Model of an ion on its third red and first blue sidebands with a Kerr term: lowest level of a sector

A doublet (σz = ±1, σ₊ = σ₋† = |↑⟩⟨↓|) couples to an untruncated oscillator a. In units of a's quantum,
H = a†a + 1.5σz + 0.1a†²a² + 0.2(a³σ₊ + a†³σ₋) + 0.6(a†σ₊ + aσ₋).
Enclose the lowest energy E among the states that H connects to |0,↑⟩ (no quanta).

Bounds, which may include a small safety margin, are rounded outwards (lower ones down, upper ones up). Gaps, misses and percentage errors come from the printed numbers.

aσ₋ annihilates |0,↑⟩, and a†³σ₋ and a†σ₊ alternately generate |0,↑⟩, |3,↓⟩, |4,↑⟩, |7,↓⟩, |8,↑⟩, …. In this chain d(n) = ⟨n|H|n⟩ and β(n) = ⟨n−1|H|n⟩², counting sites from 0.
|4j,↑⟩: d(2j) = 4j + 1.5 + 0.1(4j)(4j−1) = 1.6j² + 3.6j + 1.5, β(2j) = 0.36(4j).
|4j+3,↓⟩: d(2j+1) = (4j+3) − 1.5 + 0.1(4j+3)(4j+2) = 1.6j² + 6j + 2.1, β(2j+1) = 0.04(4j+3)(4j+2)(4j+1).
Thus d = 1.5, 2.1, 6.7, 9.7, 15.1, 20.5, 26.7, 34.5, … and β = 0, 0.24, 1.44, 8.4, 2.88, 39.6, 4.32, 109.2, ….

For any weight q > 0, a link can lower the energy by at most qψ(n)² + (β/q)ψ(n−1)², by a completed square. So H ≥ diag R, with R(n) = d(n) − q(n) − β(n+1)/q(n+1) and q(0) = 0. The weights q(2j) = 0.9(4j) and q(2j+1) = 0.1(4j+3)(4j+2) give
R(2j) = 1.6j² + 3.6j + 1.5 − 0.9(4j) − 0.4(4j+1) = 1.6j² − 1.6j + 1.1,
R(2j+1) = 1.6j² + 6j + 2.1 − 0.1(4j+3)(4j+2) − 0.4 = 4j + 1.1.
So R = 1.1, 1.1, 1.1, 5.1, 4.3, … and E ≥ R(0) = 1.1.

Now keep sites 0 to 4 exact. For the tail, q(2j) = 1.25(4j) and q(2j+1) = 0.1(4j+3)(4j+2) give
R(2j) = 1.6j² + 3.6j + 1.5 − 1.25(4j) − 0.4(4j+1) = 1.6j² − 3j + 1.1,
R(2j+1) = 1.6j² + 6j + 2.1 − 0.1(4j+3)(4j+2) − 0.288 = 4j + 1.212.
Beyond site 4, R(n) ≥ R(6) = 6.5 ≥ x = 1.13, so there the pivots of H − x, eliminated inwards by p(n) = d(n) − x − β(n+1)/p(n+1), are at least q(n). From q(5) = 11, rounding down:
p(4): 13.97 − 39.6/11 → 10.37
p(3): 8.57 − 2.88/10.37 → 8.292
p(2): 5.57 − 8.4/8.292 → 4.556
p(1): 0.97 − 1.44/4.556 → 0.653
p(0): 0.37 − 0.24/0.653 → 0.002
All are positive, so E ≥ 1.13. The state ψ = (50, −38, 10, −3) has Σψ² = 4053 and Σdψ² = 3750 + 3032.4 + 670 + 87.3 = 7539.7, and the links subtract 2(1900√0.24 + 380√1.44 + 30√8.4) ≥ 2947.5, so ⟨H⟩ ≤ (7539.7 − 2947.5)/4053 ≤ 1.134.

The coupling lowers the level by S = d(0) − E ≈ 0.368. Each row is a separate certificate, whose pivots keep more digits than the worked ones.
last site kept | lower (pivots) | upper (chain cut there) | gap/S | time
1 | −0.30 (tail) | 1.23 | 4.2 | 5 ms
2 | 1.099 | 1.152 | 0.14 | 4 ms
3 | 1.13185 | 1.13268 | 0.0023 | 3 ms
4 | 1.13188 | 1.13210 | 6.0e-4 | 5 ms
6 | 1.13199126 | 1.13199155 | 7.9e-7 | 5 ms
7 | 1.1319913818 | 1.1319913835 | 4.6e-9 | 4 ms
(tail): set by the least R further out.

The bound 1.1 misses by 8.7% of S, of which 38% is ⟨R⟩ − R(0) and 62% the dropped squares. Uncertified, ⟨a†a⟩ ≈ 1.17 and ⟨σz⟩ ≈ 0.292.

Second-order perturbation theory about site 0 gives 1.5 − 0.24/0.6 ≈ 1.100, which is too low by 8.7% of S. Fourth order adds (0.24/0.6²)(0.24/0.6 − 1.44/5.2) ≈ 0.082, and the sum, 1.182, is too high by 14% of S.

With the couplings scaled by λ, new round weights, and the miss and S taken from each row's upper bound:
λ | bound from the least R | E | its miss/S
0.25 | 1.475000 | [1.475298, 1.475299] | 1.2%
0.5 | 1.40000 | [1.40394, 1.40395] | 4.1%
1.5 | −0.120 | [0.630, 0.631] | 86%
2 | −2.90 | [−0.32, −0.31] | 143%
3 | −22.10 | [−6.36, −6.35] | 201%